The 3sσ level of ArH¹⁸⁺ at R = 1 bohr

An electron in ℝ³ has H = −½Δ − 18/r_A − 1/r_B in atomic units, with A and B fixed 1 apart. In ξ = r_A+r_B and η = r_B−r_A, 3sσ has axial angular momentum m = 0, 2 nodes in ξ and no node in η. We enclose the 3sσ eigenvalue E.

Bounds are rounded outwards (lower ones down, upper ones up). Gaps and percentages come from the printed numbers, unless stated otherwise.

At R = 0 the level is the 3s state of charge 19, at −361/18. At large R, 3sσ becomes A's n = 3 parabolic state with n₁ = 2, n₂ = 0, at −18. The multipole series −18 − 1/R + 1/(2R²) − 2/(9R³) estimates −18.722, without proof.

With E = −2p², 2r_Ar_B(H−E) splits into
X = −∂(ξ²−1)∂ + p²(ξ²−1) − 19ξ on ξ > 1 and Y = −∂(1−η²)∂ + p²(1−η²) − 17η on |η| < 1.
Let α be X's third eigenvalue, and β Y's lowest. Both grow with p, and they cancel at the p of 3sσ. So any p and λ with α ≥ λ ≥ −β prove E ≥ −2p², and the reverse inequalities prove the reverse.

For a lower bound take p = 3.07 and λ = 9.5, and put ν = 19/2p = 950/307 and x = 6.14(ξ−1). Expand in Laguerre functions, f = e^(−x/2) Σ cₖLₖ(x). X is the diagonal 12.28(k+1/2) − ν(ν−1) − 19, plus D†D with D = x d/dx + x/2 − 643/307. D†D is a sum of squares that link neighbouring k. Dropping the squares that reach k ≥ 4 can only lower X − 9.5. It leaves a diagonal tail ≥ 20.2 and this form, exact in the proof and rounded here:
−28.84c₀² − 16.56c₁² − 4.281c₂² + 7.999c₃² + (2.094c₀ + c₁)² + (1.094c₁ + 2c₂)² + (0.09446c₂ + 3c₃)².
Gaussian elimination, here and below on the exact form, gives the pivots −24.5 (c₀), −14.2 (c₁), 0.0655 (c₂), 15.8 (c₃). Each negative one counts an eigenvalue under λ, and with 2 negative pivots, α ≥ 9.5.

On series Σ (2l+1)uₗPₗ(η) of Legendre polynomials, Y + 9.5 has the form Σ [(2l+1)(l²+l−7.5)uₗ² + 17(l+1)(uₗ−uₗ₊₁)² + 9.4249(l+1)(l+2)(uₗ−uₗ₊₂)²/(2l+3)]. Dropping the squares that reach l ≥ 6 leaves a tail ≥ 34.5 and this symmetric 6×6 band matrix:
l | diagonal | to l+1 | to l+2 | pivot
0 | 15.78 | −17 | −6.283 | 15.8
1 | 45.81 | −34 | −11.31 | 27.5
2 | 99.94 | −51 | −16.16 | 37.0
3 | 182.8 | −68 | −20.94 | 54.0
4 | 281.7 | −85 | – | 98.2
5 | 353.4 | – | – | 192
With no negative pivot, β ≥ −9.5 and E ≥ −2(3.07)² ≥ −18.85.

For an upper bound keep every square, but set the coefficients with k ≥ 4 or l ≥ 6 to zero, which can only raise α and β. At p = 3.05, λ = 9.3 and ν = 190/61, X − 9.3 gives
−28.79c₀² − 16.59c₁² − 4.387c₂² + 7.813c₃² + (2.115c₀ + c₁)² + (1.115c₁ + 2c₂)² + (0.1148c₂ + 3c₃)² + (−0.8852c₃)²,
with pivots −24.3 (c₀), −14.2 (c₁), −0.0227 (c₂), 22.8 (c₃), so α < 9.3. Y + 9.3 gives Σ [(2l+1)(l²+l−7.7)uₗ² + 17(l+1)(uₗ−uₗ₊₁)² + 9.3025(l+1)(l+2)(uₗ−uₗ₊₂)²/(2l+3)], which is about −33 at (u₀, u₁, u₂, u₃, u₄, u₅) = (29, 22, 13, 6, 2, 1). So β < −9.3 and E < −18.60.

Keeping N Laguerre and L Legendre terms, and tuning p, gives these bounds on E. The spreads are the distances between the two bounds on α, and on β, at the true p.
N | L | α spread | β spread | lower | upper | gap/(−E) | time
0 | 0 | – | – | −31.1 | none | – | 4 ms
4 | 2 | 0.0003 | 12 | −24.6 | −15.1 | 51% | 7 ms
4 | 4 | 0.0003 | 2 | −20.2 | −18.3 | 10% | 7 ms
4 | 6 | 0.0003 | 0.06 | −18.705 | −18.655 | 0.27% | 7 ms
4 | 8 | 0.0003 | 0.0004 | −18.66087 | −18.66031 | 0.0030% | 7 ms
5 | 10 | 1×10⁻⁵ | 1×10⁻⁶ | −18.6604278 | −18.6604182 | 5.1×10⁻⁵% | 9 ms
6 | 10 | 6×10⁻⁷ | 1×10⁻⁶ | −18.6604227 | −18.6604213 | 7.5×10⁻⁶% | 7 ms
The first row, with no squares, solves 10p + 9.5/p − 90.25/p² = 36. With long cuts but one whole group of squares omitted, the bound is −22.2 without D†D (19% too low), −20.9 without 17(1−η) (12% too low) and −20.8 without p²(1−η²) (11% too low). The estimate −18.722 was 0.33% too low.

Uncertified, the eigenfunctions of X and Y for 3sσ have ⟨ξ⟩ = 1.728, ⟨ξ²⟩ = 3.362, ⟨η⟩ = 0.873 and ⟨η²⟩ = 0.778. So ⟨1/r_A⟩ = 2(1.728 + 0.873)/(3.362 − 0.778) = 2.01, ⟨1/r_B⟩ = 2(1.728 − 0.873)/(3.362 − 0.778) = 0.662. Their unrounded values give ⟨−½Δ⟩ = 18.2 and, by the virial theorem, dE/dR = 0.43.

Changing the number of η nodes from 0, cuts that reach a gap of 0.01% before rounding give:
level | ξ, η nodes | p | N | L | E
3sσ | 2, 0 | 3.1 | 4 | 8 | [−18.661, −18.660]
4pσ | 2, 1 | 2.3 | 4 | 9 | [−10.781, −10.780]
5dσ | 2, 2 | 1.9 | 5 | 9 | [−7.1441, −7.1438]
6fσ | 2, 3 | 1.6 | 6 | 9 | [−5.1748, −5.1744]
7gσ | 2, 4 | 1.4 | 7 | 10 | [−3.7631, −3.7630]